Bounds on the lowest ²Σ⁺, ⁴Π and ²Π levels of BeHe³⁺ at R = 1.25 bohr

Three electrons move in the continuum around fixed nuclei: Be and He are a distance R apart, where R = 1.25. In atomic units Ĥ = h₁ + h₂ + h₃ + 1/r₁₂ + 1/r₁₃ + 1/r₂₃, with h = −∇²/2 − 4/r_Be − 2/r_He. Energies omit the nuclear repulsion, 8/1.25 = 6.4. The point group is C∞v, of whose rotations about the z axis only multiples of 45° are used to sort the states. In each of the sectors ²Σ⁺ (totally symmetric), ⁴Π (transforming like x) and ²Π, the levels are E₀ ≤ E₁ ≤ …, with each multiplet counted once. Enclose E₀.

Bounds are rounded outwards (lower ones and ρ down, upper ones up). Percentage gaps come from the printed numbers.

The simplest bound unites the centres. With the hydrogen-like g_A = −∇²/2 − 6/r_A, h = (2/3)g_Be + (1/3)g_He, so dropping the repulsion and filling each g's shells gives at least −40.5 for doublets (1s² 2s) and −27 for quartets (1s 2s 2p). The states of h below −0.87 are counted by the eigenvalues above 1 of its Birman–Schwinger kernel. Expanding that in 1300 Sturmians, with a bound on the rest, shows that eigenvalue number 31 is at most 0.97, so there are only 30: 10×σ + 6×π + 3×δ + φ. Gaussian orbitals |i⟩ approximate those, and 7×σ + 4×π + δ more allow for correlation. Bounds on their residuals prove h ≥ Σ eᵢ|i⟩⟨i| − 0.87(1 − P), where P projects on all 47. These are the main ones used below, with their radius about the centre of charge, their mean inverse distance from each kind of centre (which shows where they sit) and their e:

orbital | √⟨r²⟩ | ⟨1/r_Be⟩ | ⟨1/r_He⟩ | e
1σ | 0.586 | 3.98 | 0.82 | −9.621
2σ | 0.990 | 1.02 | 2.15 | −5.060
1π | 1.22 | 1.07 | 0.77 | −3.391
3σ | 1.60 | 1.07 | 0.53 | −3.001
4σ | 1.5 | 0.94 | 1.04 | −2.464
5σ | 2.3 | 0.55 | 0.74 | −2.060
2π | 1.9 | 0.66 | 0.71 | −2.050
1δ | 2.1 | 0.57 | 0.52 | −1.797
3π | 2.7 | 0.53 | 0.43 | −1.656
4π | 3.1 | 0.39 | 0.40 | −1.159
1φ | 3.3 | 0.35 | 0.34 | −1.079

Without repulsion a configuration has its bare energy, the sum of its e. Bazley's projection restores part of the repulsion: by Cauchy–Schwarz, 1/r₁₂ is at least the operator that is (Q r₁₂ Q)⁻¹ on a set Q of orbital pairs and 0 elsewhere. With the three projected repulsions kept together, a state with an electron outside P is only known to lie above the other two electrons' bound plus that electron's −0.87. That is a ceiling on the bounds, at −17.062 − 0.87 = −17.932 for doublets and −13.836 − 0.87 = −14.706 for quartets. With all pairs in Q, the sectors with the lowest bounds are:

sector | lowest configuration | bare | configurations | E₀ ≥
²Σ⁺ | (1σ)² 2σ | −9.621 − 9.621 − 5.060 = −24.302 | 4105 | −20.417
²Π | (1σ)² 1π | −9.621 − 9.621 − 3.391 = −22.633 | 5868 | −18.752
²Δ | (1σ)² 1δ | −9.621 − 9.621 − 1.797 = −21.039 | 4265 | ceiling
²Φ | (1σ)² 1φ | −9.621 − 9.621 − 1.079 = −20.321 | 2778 | ceiling
⁴Π | 1σ 2σ 1π | −9.621 − 5.060 − 3.391 = −18.072 | 2785 | −15.674
⁴Σ⁺ | 1σ 2σ 3σ | −9.621 − 5.060 − 3.001 = −17.682 | 1767 | −15.548
⁴Δ | 1σ 2σ 1δ | −9.621 − 5.060 − 1.797 = −16.478 | 1991 | ceiling
⁴Σ⁻ | 1σ (1π)² | −9.621 − 3.391 − 3.391 = −16.403 | 1342 | ceiling
⁴Φ | 1σ 2σ 1φ | −9.621 − 5.060 − 1.079 = −15.760 | 1285 | ceiling

The next bare energies in ²Σ⁺ are (1σ)² 3σ at −22.243, (1σ)² 4σ at −21.706 and (1σ)² 5σ at −21.302. The next bare energies in ⁴Π are 1σ 2σ 2π at −16.731, 1σ 2σ 3π at −16.337 and 1σ 1π 3σ at −16.013. The next bare energies in ²Π are (1σ)² 2π at −21.292, (1σ)² 3π at −20.898 and (1σ)² 4π at −20.401. With Q limited to pairs of the lowest orbitals (29 s in all), the ceiling and the first two levels' bounds are:

orbitals | ²Σ⁺ ceiling | E₀ ≥ | E₁ ≥ | ⁴Π ceiling | E₀ ≥ | E₁ ≥ | ²Π ceiling | E₀ ≥ | E₁ ≥
2 | −18.273 | −20.886 | −20.405 | −14.782 | −17.304 | −16.015 | −18.273 | −20.795 | −19.454
4 | −18.267 | −20.879 | −20.399 | −14.782 | −15.963 | −15.858 | −18.267 | −19.448 | −19.153
5 | −18.232 | −20.840 | −19.827 | −14.776 | −15.957 | −15.847 | −18.232 | −19.413 | −19.114
7 | −18.217 | −20.785 | −18.907 | −14.752 | −15.933 | −15.821 | −18.217 | −19.398 | −19.098
13 | −18.214 | −20.779 | −18.900 | −14.751 | −15.784 | −15.041 | −18.214 | −19.088 | −18.504
18 | −18.202 | −20.760 | −18.883 | −14.746 | −15.778 | −15.016 | −18.202 | −19.075 | −18.472
30 | −18.195 | −20.748 | −18.870 | −14.743 | −15.765 | −14.851 | −18.195 | −19.061 | −18.281
39 | −18.142 | −20.671 | −18.797 | −14.729 | −15.721 | −14.829 | −18.142 | −18.986 | −18.221
47 | −17.932 | −20.417 | −18.561 | −14.706 | −15.674 | −14.792 | −17.932 | −18.752 | −18.001

For a normalized ψ of K symmetrized correlated Gaussians, λ = ⟨Ĥ⟩ is an upper bound and r = (Ĥ − λ)ψ is the residual. If λ < ρ ≤ E₁, then (Ĥ − E₀)(Ĥ − ρ) ≥ 0, which gives Temple's E₀ ≥ λ − ‖r‖²/(ρ − λ). Even with half its kinetic energy, h is certified to stay above −18.6. So with T the electrons' kinetic energy and any s > 0, Ĥ + c ≥ (T + s)/2 for c = 55.8 + s/2. Dividing the product by Ĥ + c discounts the residual's short wavelengths, and gives the weighted bound E₀ ≥ λ − μ(ρ + c)/(ρ − λ) for a certified μ ≥ 2⟨r|(T + s)⁻¹|r⟩. Both norms are rounded up far enough to cover the rounding of λ.

²Σ⁺ has ρ = −18.561, s = 20 and c = 65.8:

K | λ | ‖r‖² | μ | Temple's bound | weighted bound | seconds
4 | −20.010 | 89.0 | 0.346 | −81.5 | −31.290 | 0.07
8 | −20.154 | 66.1 | 0.127 | −61.7 | −23.921 | 0.2
16 | −20.216 | 44.5 | 0.0626 | −47.2 | −22.003 | 0.4
32 | −20.244 | 25.3 | 0.0173 | −35.3 | −20.730 | 1.1
64 | −20.252 | 12.4 | 0.00386 | −27.59 | −20.360 | 3.9
128 | −20.2537 | 6.65 | 0.000759 | −24.19 | −20.2749 | 17
256 | −20.25402 | 3.20 | 0.000158 | −22.15 | −20.25843 | 66

In the last row ρ − λ = 1.69302, so the weighted bound subtracts 0.000158·47.239/1.69302 ≤ 0.00441.

⁴Π has ρ = −14.792, s = 20 and c = 65.8 (its Gaussians also reach ⁴Φ, which Bazley's bound puts above −14.706):

K | λ | ‖r‖² | μ | Temple's bound | weighted bound | seconds
4 | −15.381 | 57.5 | 0.242 | −113.1 | −36.339 | 0.1
8 | −15.536 | 41.8 | 0.141 | −71.8 | −25.203 | 0.4
16 | −15.616 | 30.7 | 0.0533 | −52.9 | −18.916 | 1.1
32 | −15.643 | 17.8 | 0.0179 | −36.6 | −16.716 | 2.7
64 | −15.652 | 11.3 | 0.00502 | −28.8 | −15.950 | 9.8
128 | −15.6542 | 6.67 | 0.00131 | −23.40 | −15.7317 | 35
256 | −15.6548 | 2.26 | 0.000272 | −18.28 | −15.6709 | 150

In the last row ρ − λ = 0.8628, so the weighted bound subtracts 0.000272·51.008/0.8628 ≤ 0.0161.

²Π has ρ = −18.001, s = 20 and c = 65.8 (its Gaussians also reach ²Φ, which Bazley's bound puts above −17.932):

K | λ | ‖r‖² | μ | Temple's bound | weighted bound | seconds
4 | −18.384 | 82.8 | 0.285 | −234.6 | −53.953 | 0.1
8 | −18.514 | 44.2 | 0.0928 | −104.7 | −27.161 | 0.3
16 | −18.568 | 38.2 | 0.0444 | −86.0 | −22.311 | 1.1
32 | −18.590 | 25.0 | 0.0143 | −61.1 | −19.751 | 3.4
64 | −18.596 | 11.7 | 0.00443 | −38.3 | −18.952 | 10
128 | −18.5983 | 5.34 | 0.00105 | −27.54 | −18.6824 | 34
256 | −18.5986 | 4.23 | 0.000335 | −25.68 | −18.6254 | 130

In the last row ρ − λ = 0.5976, so the weighted bound subtracts 0.000335·47.799/0.5976 ≤ 0.0268.

Here are the lower bounds together. In brackets is each one's gap to the best upper bound, relative to the ionization energy (the ion's ground energy, from a separate trial function, less this level's upper bound: −16.920 + 20.254 = 3.334 for ²Σ⁺, −16.920 + 18.598 = 1.678 for ²Π) and the mean electron repulsion (2.246 for ⁴Π).

method | ²Σ⁺ | ⁴Π | ²Π
united centres | −40.5 (607%) | −27 (505%) | −40.5 (1305%)
bare | −24.302 (121%) | −18.072 (108%) | −22.633 (240%)
Bazley, 47 orbitals | −20.417 (4.9%) | −15.674 (0.85%) | −18.752 (9.1%)
Temple | −22.15 (57%) | −18.28 (117%) | −25.68 (422%)
weighted | −20.25843 (0.13%) | −15.6709 (0.72%) | −18.6254 (1.6%)
E₀ ∈ | [−20.25843, −20.25402] | [−15.6709, −15.6548] | [−18.6254, −18.5986]

⁴Π − ²Σ⁺ is in [4.58312, 4.60363], and the first row whose bound on ⁴Π proves that order is "bare". ²Π − ²Σ⁺ is in [1.62862, 1.65983], and the first row whose bound on ²Π proves that order is "Bazley, 47 orbitals". Adding 6.4 for the centres puts ²Σ⁺ above −13.859, at least 1.738 above separated ground-state Be²⁺ + He⁺ (at most −(4 − 5/16)² − 2 ≤ −15.597, by a screened 1s² trial function). The lowest doublet is ²Σ⁺, as the same methods give ²Π ≥ −18.6254 and at least −17.932 in every other sector. The lowest quartet is ⁴Π, as the same methods give ⁴Σ⁺ ≥ −15.548 and at least −14.706 in every other sector. The last trial functions have these means, which are not bounds (Σ runs over the electrons or their pairs, and equivalent centres are averaged):

state | kinetic energy | r₁₂ | Σ1/rᵢⱼ | Σ1/r_Be | Σ1/r_He
²Σ⁺ | 16.439 | 1.16 | 3.791 | 8.222 | 3.798
⁴Π | 12.382 | 1.58 | 2.246 | 5.752 | 3.638
²Π | 14.648 | 1.33 | 3.586 | 8.012 | 2.393